Bound states of a network with eight attractive vertices and four leads

The wires are AB, AC, BD, CD, CE, CF, DF, FG, FH, HI of length 1. Half-infinite leads start at A, B, C and F. A continuous ψ has the energy ∫ψ′² + Σαψ(vertex)², with α = −2 at A, B, C, D, F, G, H and I; α = 0 at E. Count the levels λ = −κ² below the continuum, and bound them.

Bounds on λ and κ are rounded outwards (lower ones down, upper ones up), and for the supersolution κ coth κℓ is rounded down and κ/sinh κℓ up. Percentages and factors come from the printed bounds, and are rounded up.

For given vertex values, named after the vertices, the least energy is approached with ψ linear on the wires and nearly constant on the leads:

2C² + D² + E² + 2F² − G² − I² − 2AB − 2AC − 2BD − 2CD − 2CE − 2CF − 2DF − 2FG − 2FH − 2HI
= (E − C)² − (G + F)² − (I + H)² + (H − F)² + 2(F − C/2 − D/2)² + (1/2)(C − 2A − 3D)² − 2(A + B/2 + 3D/2)² + (1/2)(B + D)².

With three negative squares, there are exactly three negative levels. Only eight squares appear, so there is also a bounded solution at exactly zero energy.

Cutting every wire at its midpoint lowers all levels, and forcing ψ = 0 at a vertex's neighbours raises the lowest. Either way, each attractive vertex is left at the centre of a star, whose κ solves one equation.

vertex | cut star | pinned star
A, B | κ[1 + 2 tanh(κ/2)] = 2, κ ≤ 1.028 | unbound: Σ1/ℓ = 2 ≥ 2
C, F | κ[1 + 4 tanh(κ/2)] = 2, κ ≤ 0.796 | unbound: Σ1/ℓ = 4 ≥ 2
D | κ[3 tanh(κ/2)] = 2, κ ≤ 1.223 | unbound: Σ1/ℓ = 3 ≥ 2
G, I | κ[tanh(κ/2)] = 2, κ ≤ 2.4 | κ[coth(κ)] = 2, κ ≥ 1.91
H | κ[2 tanh(κ/2)] = 2, κ ≤ 1.544 | unbound: Σ1/ℓ = 2 ≥ 2

So −5.76 ≤ λ₁ ≤ −3.64.

For given vertex values, the least energy plus κ²∫ψ² is a quadratic form. Its matrix Q has the diagonal α + κ×(leads) + Σκ coth κℓ and the off-diagonals −κ/sinh κℓ. At κ = 2.07, (κ coth κℓ, κ/sinh κℓ) is (2.136, 0.531) for ℓ = 1. Rounded down and applied to (1, 1, 1, 1, 1, 1, 4, 5, 20), Q gives

A: 4.342×1 − 0.531×(1 + 1) = 3.28
B: 4.342×1 − 0.531×(1 + 1) = 3.28
C: 8.614×1 − 0.531×(1 + 1 + 1 + 1) = 6.49
D: 4.408×1 − 0.531×(1 + 1 + 1) = 2.815
E: 2.136×1 − 0.531×1 = 1.605
F: 8.614×1 − 0.531×(1 + 1 + 4 + 5) = 2.773
G: 0.136×4 − 0.531×1 = 0.013
H: 2.272×5 − 0.531×(1 + 20) = 0.209
I: 0.136×20 − 0.531×5 = 0.065

Such a positive vector with no negative row (a supersolution) makes Q positive semidefinite, so λ₁ ≥ −4.2849. In general Q has one negative pivot for each level below −κ². Take the pivots from A to I.

At κ = 2.061 they are 4.32, 4.25, 8.51, 4.29, 2.10, 8.47, 0.095, 2.21, 0.00028, and at 2.06 the negative one is I's −0.00087, so −4.2478 ≤ λ₁ ≤ −4.2436.
At κ = 1.961 they are 4.04, 3.96, 8.04, 4.00, 2.00, 7.99, 0.00056, −0.792, 0.441, and at 1.96 the negative ones are G's −0.00039 and I's −0.013, so −3.8456 ≤ λ₂ ≤ −3.8416.
At κ = 0.933 they are 1.48, 0.973, 3.26, 0.512, 0.800, −0.547, 0.653, −0.982, 0.043, and at 0.932 the negative ones are F's −0.67, H's −1.5 and I's −0.22, so −0.8705 ≤ λ₃ ≤ −0.8686.

Against those upper bounds, κ² of the deepest cut stars overstates the binding energies by at most 36%, 50% and a factor of 2.8, and the supersolution, with κ set just above the numerical ground state's, overstates the first by at most 0.98%.